Casimir bounds for Mn₈ as an 8-site fragment of the face-centred cubic lattice

Sites 1, 2, 3, 5, 6, 8 are Mn⁴⁺ (s = 3/2); sites 4, 7 are Mn³⁺ (s = 2). H = Σ J Sᵢ·Sⱼ over 12 bonds (model values, cm⁻¹):
J = 20 on 1–2, 1–4, 1–6, 2–5, 2–7, 3–4, 4–5, 5–6, 6–7, 7–8
J = −10 on 1–5, 2–6
Bound E₀, the lowest of its 102,400 energies, by splitting H into solvable pieces.

Bounds are rounded outwards (lower ones down, upper ones up). Gaps, the slack and its shares come from the printed numbers.

If H is a sum of pieces, E₀ is at least the sum of their lowest eigenvalues. S(A) sums the spins on the sites A, so S(A)² = Σ s(s+1) + 2Σ Sᵢ·Sⱼ. Two such spins of sizes a and b, coupled to c (written a ⊗ b → c), have S(A)·S(B) = [c(c+1) − a(a+1) − b(b+1)]/2. Images are under the 8 symmetries generated by (2 6) and (1 2)(3 8)(4 7)(5 6).

Minimizing each bond, E₀ ≥ −4×20×(3/2)×(3/2 + 1) − 6×20×(3/2)×(2 + 1) − 2×10×(3/2)×(3/2) = −885. That would need S₁·S(2,4,6) = −2×3.75 − 4.5 = −12, below its minimum −9.

A star is a site with some of its neighbours. A linear program shares the couplings among stars:
  10 S₁·S(2,4,6) ≥ −10×(3/2)×(5 + 1) = −90; likewise S₂·S(1,5,7), S₅·S(2,4,6) and S₆·S(1,5,7)
  10 S₄·S(1,3,5) ≥ −10×2×(9/2 + 1) = −110; likewise S₇·S(2,6,8)
  −10 S₁·S₅ ≥ −10×(3/2)×(3/2) = −22.5; likewise S₂·S₆
  10 S₃·S₄ ≥ −10×(3/2)×(2 + 1) = −45; likewise S₇·S₈
Pairs in several pieces get their full J: 2×10 = 20 on 1–2, 1–4, 3–4 (and pairs equivalent by symmetry). So E₀ ≥ −4×90 − 2×110 − 2×22.5 − 2×45 = −715. Triangles and tetrahedra such as S(1,2,5,6)² gain nothing. Bicliques such as S(1,5)·S(2,4,6) gain nothing.

Any state's mean energy bounds E₀ from above. A collinear state with 2, 4, 6, 8 down satisfies every bond and gives −6×60 − 4×45 − 2×22.5 = −585. In a coupled state Sᵢ acts as gᵢS(A) (projection theorem), with g = 1 at first. Joining A to B adds the energy K times the product S(A)·S(B), where K = Σ J gᵢgⱼ over the bonds between them:
  Align S(1,3,5) to 9/2: g = 1/3, inner bonds −10×2.25 = −22.5.
  Align S(2,6,8) to 9/2: g = 1/3, inner bonds −10×2.25 = −22.5.
  S(2,6,8) with S₇, 9/2 ⊗ 2 → 5/2: product (8.75 − 24.75 − 6)/2 = −11, K = 3×20×(1/3) = 20, energy −220; g scales by (24.75 − 11)/8.75 = 11/7 and −4/7.
  S(1,3,5) with S₄, 9/2 ⊗ 2 → 5/2: product (8.75 − 24.75 − 6)/2 = −11, K = 3×20×(1/3) = 20, energy −220; g scales by (24.75 − 11)/8.75 = 11/7 and −4/7.
  S(1,3,4,5) with S(2,6,7,8), 5/2 ⊗ 5/2 → 0: product (0 − 8.75 − 8.75)/2 = −8.75, K = 4×20×(11/21)×(11/21) = 9680/441, energy −12100/63.
So E₀ ≤ −2×22.5 − 2×220 − 12100/63 = −42655/63, with S = 0.

method | certified E₀ | relative gap to −690.06
12 bonds | ≥ −885.00 | 28%
+ 52 stars | ≥ −715.00 | 3.6%
+ 7 triangles and tetrahedra | ≥ −715.00 | 3.6%
+ 9 bicliques | ≥ −715.00 | 3.6%
+ mixtures of S(A)², S(B)², S(A)·S(B) (0.2 s) | ≥ −715.00 | 3.6%
SDP, ⟨O†O⟩ ≥ 0 for O linear in the spins (10 moments, <0.1 s) | ≥ −944.21 | 37%
SDP, O quadratic (109 moments, 0.1 s) | ≥ −690.84 | 0.11%
collinear | ≤ −585.00 | 15%
coupled | ≤ −677.06 | 1.9%
matrix-product state (19 multiplets kept, S = 0, 0.6 s) | ≤ −690.06 | 0

Uncertified ⟨Sᵢ·Sⱼ⟩, averaged over images, in the matrix-product state (coupled state in brackets): −2.66 (−2.40) on 1–2, −3.42 (−3.67) on 1–4, 2.25 (2.25) on 1–5, −3.97 (−3.67) on 3–4. The last split's slack, −690.06 + 715 = 24.94, divides among its pieces by how far their means in that state (from unrounded correlations) exceed their minima:
piece | mean | minimum | share with images
10 S₃·S₄ | −39.7 | −45 | 43%
10 S₁·S(2,4,6) | −87.4 | −90 | 42%
10 S₄·S(1,3,5) | −108.03 | −110 | 16%
−10 S₁·S₅ | −22.5 | −22.5 | 0%
Rounding makes the shares total 101%.